A particle in a floor plan of eight rectangles

· · A B
· · C ·
D E F ·
G · H ·

The columns are 1, 1, 4 and 2 wide, and the rows, from the top, 1, 3, 2 and 1 high. Bound the lowest eigenvalue λ of the continuum −∇² in the lettered region, with ψ = 0 on its walls. How much does λ rise when one rectangle is removed?

Bounds, including those on each rise, are rounded outwards (lower ones down, upper ones up). Gaps and rises come from the printed bounds.

Enlarging the region lowers λ, so the enclosing 8×7 box gives λ ≥ π²(1/64 + 1/49) ≥ 0.3556. Rounding it into a disc of the same area 35 also lowers it (Faber–Krahn), so λ ≥ 2.4048²π/35 ≥ 0.5190. Along a wall-to-wall chord of length ℓ, the kinetic energy is at least π²/ℓ² per unit probability. Summed over the axis-parallel chords through a point, 1/ℓ² is 1/49 + 1/36 = 85/1764 in A and F; 1/49 + 1/16 = 65/784 in C and H; 1/36 + 1/9 = 5/36 in D; 1/36 + 1/4 = 5/18 in E; 1/36 + 1 = 37/36 in B; 1/9 + 1 = 10/9 in G. So λ ≥ 85π²/1764 ≥ 0.4755.

The inscribed 4×7 rectangle ACFH gives λ ≤ 65π²/784 ≤ 0.8183. A better trial state mixes the normalized ground states of two rectangles, each extended by zero: u₁ on ACFH (4×7, level 0.8183) and u₂ on DEF (6×2, level 2.742). Where they overlap, (∫uᵢuⱼ, ∫∇uᵢ·∇uⱼ) is (0.422, 0.202) for u₁u₂. These are rounded to the safe side, and ψ = 25u₁ + 2u₂ has ∫ψ² ≥ 671.2 and ∫|∇ψ|² ≤ 542.6055, so λ ≤ 0.8085.

Hersch's method gives each shared edge its own number p, and adds p∫ψ² over that edge to the energy on one side and −p∫ψ² on the other, which changes nothing in total. Each rectangle then separates into intervals with these Robin coefficients at their ends (∞ at walls), and λ is at least the lowest rectangle's level. The table gives each interval's two coefficients and its ground state, with rounded constants and coordinates measured within the rectangle, and adds up the exact levels, each rounded down.

rectangle | x ends: ground state | y ends: ground state | level ≥
A | (∞, 3.02): sin(0.726x) | (−0.92, ∞): sin(0.486(1−y)) | 0.527 + 0.236 = 0.763
B | (−3.02, ∞): sinh(3.02(2−x)) | (∞, ∞): sin(πy) | −9.121 + 9.869 = 0.748
C | (∞, ∞): sin(πx/4) | (−0.03, 0.92): sin(0.369(3−y) + 0.38) | 0.616 + 0.136 = 0.752
D | (∞, −1.34): sinh(1.05x) | (3.03, ∞): sin(1.36(2−y)) | −1.093 + 1.849 = 0.756
E | (1.34, −1.31): sinh(1.31x + 2.2) | (∞, ∞): sin(πy/2) | −1.710 + 2.467 = 0.757
F | (1.31, ∞): sin(0.668(4−x)) | (0.95, 0.03): sin(0.550y + 0.52) | 0.445 + 0.302 = 0.747
G | (∞, ∞): sin(πx) | (∞, −3.03): sinh(3.02y) | 9.869 − 9.094 = 0.775
H | (∞, ∞): sin(πx/4) | (∞, −0.95): sin(0.385y) | 0.616 + 0.148 = 0.764

Hence λ ≥ 0.747, set by F. Subdividing tightens this. Each row below uses the optimal p on its grid for the lower bound, and Rayleigh–Ritz with piecewise biquadratic functions for the upper one. Graded parts grow as 1:3:5:… from both ends.

parts per side | numbers p | functions | lower | upper | gap/upper | time
1 | 7 | 15 | 0.751 | 0.793 | 5.3% | 6 ms
2 equal | 46 | 93 | 0.756 | 0.785 | 3.7% | 10 ms
4 equal | 220 | 441 | 0.766 | 0.779 | 1.7% | 30 ms
8 equal | 952 | 1905 | 0.7717 | 0.7775 | 0.75% | 90 ms
8 graded | 952 | 1905 | 0.7744 | 0.7769 | 0.32% | 0.1 s
16 graded | 3952 | 7905 | 0.77600 | 0.77672 | 0.093% | 0.4 s

The certificate's 0.747 closes 88% of the gap between Faber–Krahn's 0.5190 and the upper bound 0.77672.

Removing a rectangle can only raise λ. The same method encloses the new level, here for five of the rectangles, favouring the well-occupied ones, beside the (uncertified) probability that each held before. Rises are measured from [0.77600, 0.77672].

removed | probability | lower | upper | rise
A, which cuts off B | 1.5% | 0.8329 | 0.8345 | 7.2% to 7.6%
C, which cuts off AB | 56% | 1.592 | 1.595 | 104% to 106%
D, which cuts off G | <0.1% | 0.7788 | 0.7799 | 0.26% to 0.51%
F, which cuts off H and ABC | 40% | 1.229 | 1.230 | 58% to 59%
H | 2.3% | 0.8689 | 0.8697 | 11% to 13%